Bounds on the spin states of a linear bridge between formally t₂g³ and t₂g⁵ ions

The cluster has eight orbitals and 12 electrons, with model parameters in eV:
- ion A: orbitals xz, yz and xy at ε = −9.8, with yz raised by 0.3; U = 5, J = 0.8
- ligand L: orbitals x and y at ε = 0; no interaction
- ion B: orbitals xz, yz and xy at ε = −15.5, with xy raised by 0.3; U = 5, J = 0.8
Each atom has Σ εᵢnᵢ + U Σ nᵢ↑nᵢ↓, plus Kanamori's (U − 5J/2)nᵢnⱼ − 2J Sᵢ·Sⱼ + J(c†ᵢ↑c†ᵢ↓cⱼ↓cⱼ↑ + h.c.) for each pair of its orbitals. The hopping −t Σσ (c†ᵢσ cⱼσ + h.c.) has t = 0.6 for A(xz)–L(x), A(yz)–L(y), B(xz)–L(x) and B(yz)–L(y).

E(S) is this finite model's lowest energy with total spin S, measured from −64.5 eV, the rounded minimum without hopping. Which spin is lowest, and how much of the Hilbert space does a proof need?

Bounds are rounded outwards (lower ones down, upper ones up, after a tiny safety margin that can shift even round values). Differences and percentages come from the printed numbers, and those marked ≤ are rounded up.

Write n(s) for an atom with n electrons and spin s. The atomic multiplets used below are
- A: 3(3/2) at −21.3; 3(1/2) at −18.9; 4(1) at −19.3 and −19; 4(0) at −17.7 and −17.4; 5(1/2) at −14.4
- L: 0 for any filling
- B: 3(3/2) at −38.4; 3(1/2) at −36; 4(1) at −42.1; 4(0) at −40.5; 5(1/2) at −43.2

Sort the states of spin S into classes by the multiplet on each atom. If a state's parts have lengths xₖ, then ⟨H⟩ ≥ Σ fₖxₖ² − 2Σ τₖₗxₖxₗ, where fₖ is class k's atomic energy and τₖₗ, for l < k, is the norm of the hopping between two classes. So this comparison matrix's lowest eigenvalue bounds E(S) from below. H also conserves the parity of the electron count in each of {A(xz), L(x), B(xz)}, {A(yz), L(y), B(yz)}, A(xy) and B(xy), so each parity sector can have its own matrix, and E(S) is at least the least of their bounds. Numerically a lowest state lies in (odd, odd, odd, odd) for S = 1 and 2. There the matrix has 18 classes for S = 1 and eight classes for S = 2.

class | A L B | f | τ to earlier rows, S = 1 | τ to earlier rows, S = 2 | x² at the bound, S = 2 | true weight
1 | 3(3/2) 4(0) 5(1/2) | 0 | – | – | 0.870 | 0.871
2 | 4(1) 3(1/2) 5(1/2) | 2 | 0.600 to 1 | 0.600 to 1 | 0.070 | 0.070
3 | 4(1) 3(1/2) 5(1/2) | 2.3 | 0.600 to 1 | 0.600 to 1 | 0.054 | 0.054
4 | 3(1/2) 4(0) 5(1/2) | 2.4 | 0.600 to 2, 0.600 to 3 | no such state | – | –
5 | 4(1) 4(0) 4(1) | 3.1 | 0.600 to 2 | 0.600 to 2 | 0.002 | 0.002
6 | 4(1) 4(0) 4(1) | 3.4 | 0.600 to 3 | 0.600 to 3 | 0.002 | 0.001
7 | 4(0) 3(1/2) 5(1/2) | 3.6 | 0.600 to 4 | no such state | – | –
8 | 4(0) 3(1/2) 5(1/2) | 3.9 | 0.600 to 4 | no such state | – | –
9 | 4(0) 4(0) 4(1) | 4.7 | 0.600 to 7 | no such state | – | –
10 | 4(1) 4(0) 4(0) | 4.7 | 0.600 to 2 | no such state | – | –
11 | 4(0) 4(0) 4(1) | 5 | 0.600 to 8 | no such state | – | –
12 | 4(1) 4(0) 4(0) | 5 | 0.600 to 3 | no such state | – | –
13 | 5(1/2) 2(0) 5(1/2) | 6.9 | 0.520 to 2, 0.520 to 3, 0.300 to 7, 0.300 to 8 | no such state | – | –
14 | 5(1/2) 2(1) 5(1/2) | 6.9 | 0.600 to 2, 0.600 to 3, 0.520 to 7, 0.520 to 8 | 0.600 to 2, 0.600 to 3 | 0.002 | 0.002
15 | 5(1/2) 3(1/2) 4(1) | 8 | 0.600 to 5, 0.600 to 6, 0.600 to 9, 0.600 to 11, 0.735 to 13, 0.849 to 14 | 0.600 to 5, 0.600 to 6, 0.849 to 14 | 0.0001 | 0.00008
16 | 5(1/2) 3(1/2) 4(0) | 9.6 | 0.600 to 10, 0.600 to 12, 0.424 to 13, 0.735 to 14 | no such state | – | –
17 | 5(1/2) 4(0) 3(3/2) | 11.7 | 0.849 to 15 | 0.849 to 15 | <10⁻⁵ | <10⁻⁵
18 | 5(1/2) 4(0) 3(1/2) | 14.1 | 0.735 to 15, 0.735 to 16 | no such state | – | –

With their entries unrounded, the matrices' lowest eigenvalues are at least −0.38602 and −0.31978. Next, keep all states below a cut in f. Alone they give an upper bound. Keeping their coupling to the rest, whose own block is replaced by floors from its comparison matrix, gives a lower bound. For S = 2 the cuts keep 3, 23, 35 and 62 of 70 states. The last row is a verified diagonalization, and the others took 1.0 s in all.

method | E(1) | E(2)
classes by charge alone | ≥ −0.7473 | ≥ −0.5366
classes by multiplet | ≥ −0.6830 | ≥ −0.3239
classes by multiplet and parity | ≥ −0.4888 | ≥ −0.3198
cut at 1 eV | [−0.489, 0.001] | [−0.320, 0.001]
cut at 3 eV | [−0.3422, −0.2955] | [−0.3198, −0.2955]
cut at 6 eV | [−0.3209, −0.3045] | [−0.3196, −0.3069]
cut at 10 eV | [−0.3168, −0.3167] | [−0.3195, −0.3194]
all states | [−0.31674, −0.31673] | [−0.31949, −0.31948]

For S = 2 the multiplet bound in the sector shown misses the last row's upper end by 0.0003 eV, or 0.094% of |E(2)|, which measures the gain from hopping. Making the true state's couplings between classes all negative changes nothing, so the slack comes from its parts not attaining the norms and floors. The ground state is a quintet, as the same diagonalization puts the spins not shown at or above 1.012 eV, and the triplet is 2.74 to 2.76 meV higher. Given its upper bound, the rows down to the cut at 10 eV already exclude the other spin shown. Comparing the bounds by multiplet and parity with each other would wrongly favour S = 1.

With every hopping scaled, the bound by multiplet and parity and a numerical eigenvector give these brackets.

factor | E(1) | E(2) | width/|E(2)|
0.25 | [−0.02124, −0.02094] | [−0.02096, −0.02095] | ≤0.05%
0.5 | [−0.0874, −0.0827] | [−0.08298, −0.08297] | ≤0.02%
1.5 | [−1.692, −0.880] | [−0.769, −0.716] | 7.4%
2 | [−3.153, −1.693] | [−1.426, −1.326] | 7.5%